Barta bounds for the even (2,2) level of charges 3 and 2 in a plane at R = 3

An electron in ℝ² has H = −½Δ − 3/r_A − 2/r_B in atomic units, with A and B fixed 3 apart. With ξ = (r_A+r_B)/3 and η = (r_B−r_A)/3, the even (2,2) state is f(ξ)g(η), where f has 2 nodes and g has 2 nodes. We enclose its energy E without any integral.

Bounds are rounded outwards (lower ones down, upper ones up). Gaps come from the printed bounds.

For E = −(2/9)p², 2r_Ar_B(H−E) acts on fg as the sum of
X = −(ξ²−1)∂² − ξ∂ + p²(ξ²−1) − 15ξ and Y = −(1−η²)∂² + η∂ + p²(1−η²) − 3η.
X's third eigenvalue α and Y's third β grow with p and cancel at this level, so α + β ≥ 0 at some p proves E ≥ −(2/9)p². Barta's inequality, applied between the nodes, keeps them within the ranges of Xf/f and Yg/g for trial functions with the right numbers of nodes. These ratios have poles unless Xf and Yg vanish at the nodes.

From below, take p = 1.825, t = (ξ−1)/(ξ+1) in [0,1), and f = (ξ+1)^(3.61) e^(−1.825ξ)h(t). Then Xf/f has the term (3.65×4.11 − 15)ξ ≥ 0.0015, and the rest is −14.9815 − 11.2271t − [t(1−t)²h″ + (0.5 − 2.08t − 5.72t²)h′]/h. Put h = (t−0.063)(t−0.3654)exp(∫v dt) with v ≈ 0.1779 − 0.0172t, which makes Xf vanish at 0.063 and 0.3654. That makes the rest
−5.7656 − 0.1079t + 0.1827t² − 0.0565t³ + 0.0067t⁴ − 0.0003t⁵,
whose turning and end values are −5.7656 at t = 0, −5.7833 at 0.35 and −5.7410 at 1. Adding the ξ term's 0.0015, α ≥ −5.782.
Put g = (η+0.568)(η−0.861)exp(∫v dη) with v = ℓ + (η+0.568)(η−0.861)(−0.077), where ℓ ≈ 0.5524 + 0.4786η has the least degree that makes Yg vanish at −0.568 and 0.861. Then Yg/g = 3.3306 − 3η − 3.3306η² − (1−η²)(0.8493 + 0.4374η + 0.1603η² − 0.0772η³ + 0.0059η⁴) + η(0.5900 + 0.5012η − 0.077η²) − (−3.3826 − 2.7979η − 1.9595η² + 0.308η³), the last bracket coming from differentiating the factor (η+0.568)(η−0.861). That is
5.8639 − 0.0494η − 0.1810η² + 0.1296η³ + 0.1544η⁴ − 0.0772η⁵ + 0.0059η⁶,
whose turning and end values are 5.8403 at η = −1, 5.8114 at −0.80, 5.8671 at −0.12, 5.8097 at 0.68 and 5.8462 at 1. So β ≥ 5.809, α + β ≥ 0.027, and E ≥ −(2/9)(1.825)² ≥ −0.7402. Here and below, coefficients are shown rounded, but each step and value uses the exact ones.

From above, take p = 1.821, and f = (ξ+1)^(3.6186) e^(−1.821ξ)h(t). Then Xf/f has the term (3.642×4.1186 − 15)ξ ≤ −0.0000588, and the rest is −14.9882 − 11.2850t − [t(1−t)²h″ + (0.5 − 2.0468t − 5.7372t²)h′]/h. Put h = (t−0.0635)(t−0.36665)exp(∫v dt) with v ≈ 0.1863 − 0.0313t, which makes Xf vanish at 0.0635 and 0.36665. That makes the rest
−5.8437 − 0.0072t + 0.0543t² − 0.0821t³ + 0.0136t⁴ − 0.001t⁵,
whose turning and end values are −5.8437 at t = 0, −5.8439 at 0.08, −5.8427 at 0.40 and −5.8659 at 1. Adding the ξ term's −0.0000588, α ≤ −5.842.
Put g = (η+0.5661)(η−0.8609)exp(∫v dη) with v = ℓ + (η+0.5661)(η−0.8609)(−0.092), where ℓ ≈ 0.5532 + 0.4751η has the least degree that makes Yg vanish at −0.5661 and 0.8609. Then Yg/g = 3.3160 − 3η − 3.3160η² − (1−η²)(0.8598 + 0.4166η + 0.1422η² − 0.0924η³ + 0.0085η⁴) + η(0.5980 + 0.5022η − 0.092η²) − (−3.3803 − 2.8608η − 1.9545η² + 0.368η³)
= 5.8366 + 0.0422η − 0.1417η² + 0.0490η³ + 0.1337η⁴ − 0.0924η⁵ + 0.0085η⁶,
whose turning and end values are 5.8382 at η = −1, 5.7694 at −0.71, 5.8400 at 0.17, 5.8310 at 0.72 and 5.8358 at 1. So β ≤ 5.840, α + β ≤ −0.002, and E ≤ −(2/9)(1.821)² ≤ −0.73689.

At p = 1.825, α's floor −5.782 becomes −7.57 with the node 0.063 at 0.053, −19.55 with the node 0.063 at 0.073, −15.59 with the node 0.3654 at 0.3554 and −6.63 with the node 0.3654 at 0.3754. At p = 1.825, β's floor 5.809 becomes 5.62 with the node −0.568 at −0.618, 5.50 with the node −0.568 at −0.518, 3.38 with the node 0.861 at 0.811, 3.74 with the node 0.861 at 0.911 and 5.68 without the coefficient −0.077. Without (ξ+1)^(3.61), Xf/f would fall like −13.175ξ and give no bound.

Tuning p, the nodes and the polynomials in the two exponents, of the listed degrees in t and η, gives these bounds on E. It starts from a fit to the finite-difference results below. The slack is how far the floors lie under α and β at the true p.
degrees | lower | upper | gap/(−E) | slack under α, β | time
2, 2 | −0.742 | −0.730 | 1.6% | 0.002, 0.1 | 0.1 s
2, 3 | −0.7387 | −0.7370 | 0.23% | 0.002, 0.02 | 0.1 s
3, 4 | −0.73771 | −0.73728 | 0.058% | 2×10⁻⁵, 0.004 | 0.1 s
3, 5 | −0.737548 | −0.737530 | 0.0024% | 2×10⁻⁵, 0.0002 | 0.1 s
4, 6 | −0.737547 | −0.737532 | 0.0020% | 2×10⁻⁶, 0.0002 | 0.1 s
5, 8 | −0.73753740 | −0.73753705 | 4.7×10⁻⁵% | <10⁻⁶, 5×10⁻⁶ | 0.3 s

Finite differences, uncertified, give E ≈ −0.737537 and α = −β ≈ −5.830, with f vanishing at t ≈ 0.063 and 0.366 and g vanishing at η ≈ −0.568 and 0.861.